36 bosons on Haldane's sphere at 2l = 17 with Gaussian repulsion

N = 36 bosons share the 18 orbitals of one Landau level on a sphere, a finite shell with l = 17/2. That is one flux quantum above the value 2l = (1/2) N − 2 of the Read–Rezayi ν = 2 state. With n_m the number of pairs of angular momentum 2l − m (m even), and Haldane's pseudopotentials V_m as coefficients,
H = 0.698 n₀ + 0.35 n₂ + 0.185 n₄ + 0.103 n₆ + 0.062 n₈ + 0.04 n₁₀ + 0.028 n₁₂ + 0.022 n₁₄ + 0.019 n₁₆.
These are the rounded values for exp(−r²/8) in the n = 0 Landau level, with r the chord in magnetic lengths ℓ and radius √(17/2). There is no neutralizing background. Bound the ground-state energy E.

Bounds are rounded outwards (lower ones down, upper ones up), and the certificate's constant down. Gaps come from the printed numbers.

The 9 numbers n_m ≥ 0 sum to 630. Spread evenly over the pair states they give 165.57, the mean energy of all 3.2×10¹³ states. The occupations 5 0 0 0 0 13 0 0 0 0 0 0 13 0 0 0 0 5 of the L_z orbitals give E ≤ 143.08. An unrestricted condensate (0.2 s) gives E ≤ 146.14. Gaps to the best upper bound are given as shares of the 22.49 gained below that mean.

Minimizing ⟨H⟩ over mean n_m, under conditions that every state obeys, bounds E from below. The rank-k density multipole has the square G_k = 36 + 2 Σ R_k(m) n_m ≥ 0, where the 6j symbol in R_k(m) = 18(−1)^m{17/2 17/2 17−m; 17/2 17/2 k} makes it a polynomial in x = (17 − m)(18 − m)/161.5 − 1: R₁ = x, R₂ = (969 x² + 6 x − 323)/640.
With G₁ alone, the minimum 90.60 has n₄ = 313.56 and n₆ = 316.44, where R₁ ≈ 0.127, −0.183 and G₁ = 0. Dually, with rounded multipliers, every V_m ≥ 0.1513 + 0.2649 R₁, and Σ R_k n_m ≥ −18, so E ≥ 630·0.1513 − 18·0.2649 ≥ 90.55.
With G₁ and G₂ alone, the minimum 123.81 has n₂ ≈ 196.04, n₄ ≈ 282.90 and n₁₆ ≈ 151.07, where R₂ ≈ −0.142, −0.479, 0.963 and G₁ = G₂ = 0. Dually, again with rounded multipliers, every V_m ≥ 0.2098 + 0.3290 R₁ + 0.1392 R₂, so E ≥ 630·0.2098 − 18·0.4682 ≥ 123.74.
With G₁, …, G₃ alone, the minimum 134.02 has n₀ ≈ 21.33, n₂ ≈ 299.14, n₈ = 93.68 and n₁₀ ≈ 215.86, where R₃ ≈ 0.511, −0.452, 0.454, 0.296 and G₁ = G₂ = G₃ = 0.
With G₁, …, G₄ alone, the minimum 135.56 has n₀ ≈ 48.77, n₂ ≈ 225.61, n₆ ≈ 78.07, n₈ ≈ 214.85 and n₁₆ ≈ 62.70, where R₄ ≈ 0.325, −0.325, 0.283, −0.175, 0.876 and G₁ = G₂ = G₃ = G₄ = 0.
Each row gives the bound, and the multipole that its minimum violates most, both from unrounded n_m.
conditions | E ≥ | gap | worst multipole | time
G_k, k ≤ 1 | 90.60 | 233% | G₂ = −553 | <1 ms
G_k, k ≤ 2 | 123.81 | 86% | G₃ = −537 | <1 ms
G_k, k ≤ 3 | 134.02 | 40% | G₄ = −366 | <1 ms
G_k, k ≤ 4 | 135.56 | 33% | G₅ = −184 | <1 ms
G_k, k ≤ 5 | 135.57 | 33% | G₉ = −31 | <1 ms
G_k, k ≤ 6 | 135.57 | 33% | G₉ = −31 | 1 ms
G_k, k ≤ 8 | 135.57 | 33% | G₉ = −31 | 2 ms
G_k, k ≤ 10 | 135.58 | 33% | all ≥ 0 | 2 ms
Onsager's choice, subtracting the potential's own multipole expansion, gives 135.37 (gap 34%).

A rounded certificate for the full linear program subtracts
0.1738 G₁ + 0.0883 G₂ + 0.0253 G₃ + 0.0044 G₄ + 0.0002 G₅ + 0.0001 G₉
from H, leaving the constant −10.51560 and pair energies ≥ 0.23177. So E ≥ 630·0.23177 − 10.51560 ≥ 135.49. The best trial state's excess of 7.59 over that sits, by unrounded values, in G₁ (53%), G₂ (33%) and G₃ (9%), with the other 5% in smaller terms. The unrounded certificate, which isn't printed, proves the stronger 135.58.

In all, 135.58 ≤ E ≤ 143.08, with the lower bound from the unrounded certificate.

The mean n_m at each optimum, and the structure factor from all the unrounded n_m (uncertified):
m | x | spread evenly | linear program | best trial
0 | 0.89 | 128.95 | 54.01 | 76.89
2 | 0.49 | 114.21 | 205.23 | 159.84
4 | 0.13 | 99.47 | 0 | 77.54
6 | −0.18 | 84.74 | 181.71 | 89.65
8 | −0.44 | 70.00 | 64.59 | 95.65
10 | −0.65 | 55.26 | 0 | 55.24
12 | −0.81 | 40.53 | 103.80 | 23.62
14 | −0.93 | 25.79 | 10.08 | 35.58
16 | −0.99 | 11.05 | 10.58 | 16.00
G_k/36 for k = 1, …, 12, linear program: 0, 0, 0, 0, 0, 2.02, 9.61, 5.44, 0, 2.51, 0.27, 3.87.
Best trial: 0.64, 0.80, 0.72, 1.17, 0.94, 4.48, 3.94, 3.28, 3.57, 2.42, 2.63, 2.49.

Adding ⟨H⟩ ≤ 143.08 and extremizing each quantity proves that every ground state has 53.97 ≤ ⟨n₀⟩ ≤ 132.49, ⟨n₂⟩ ≤ 214.44, ⟨G₆⟩ ≤ 326.61 and G₁ ≤ 43.2. As L(L + 1) = 80.75 G₁, its angular momentum is L ≤ 58, out of a possible 306.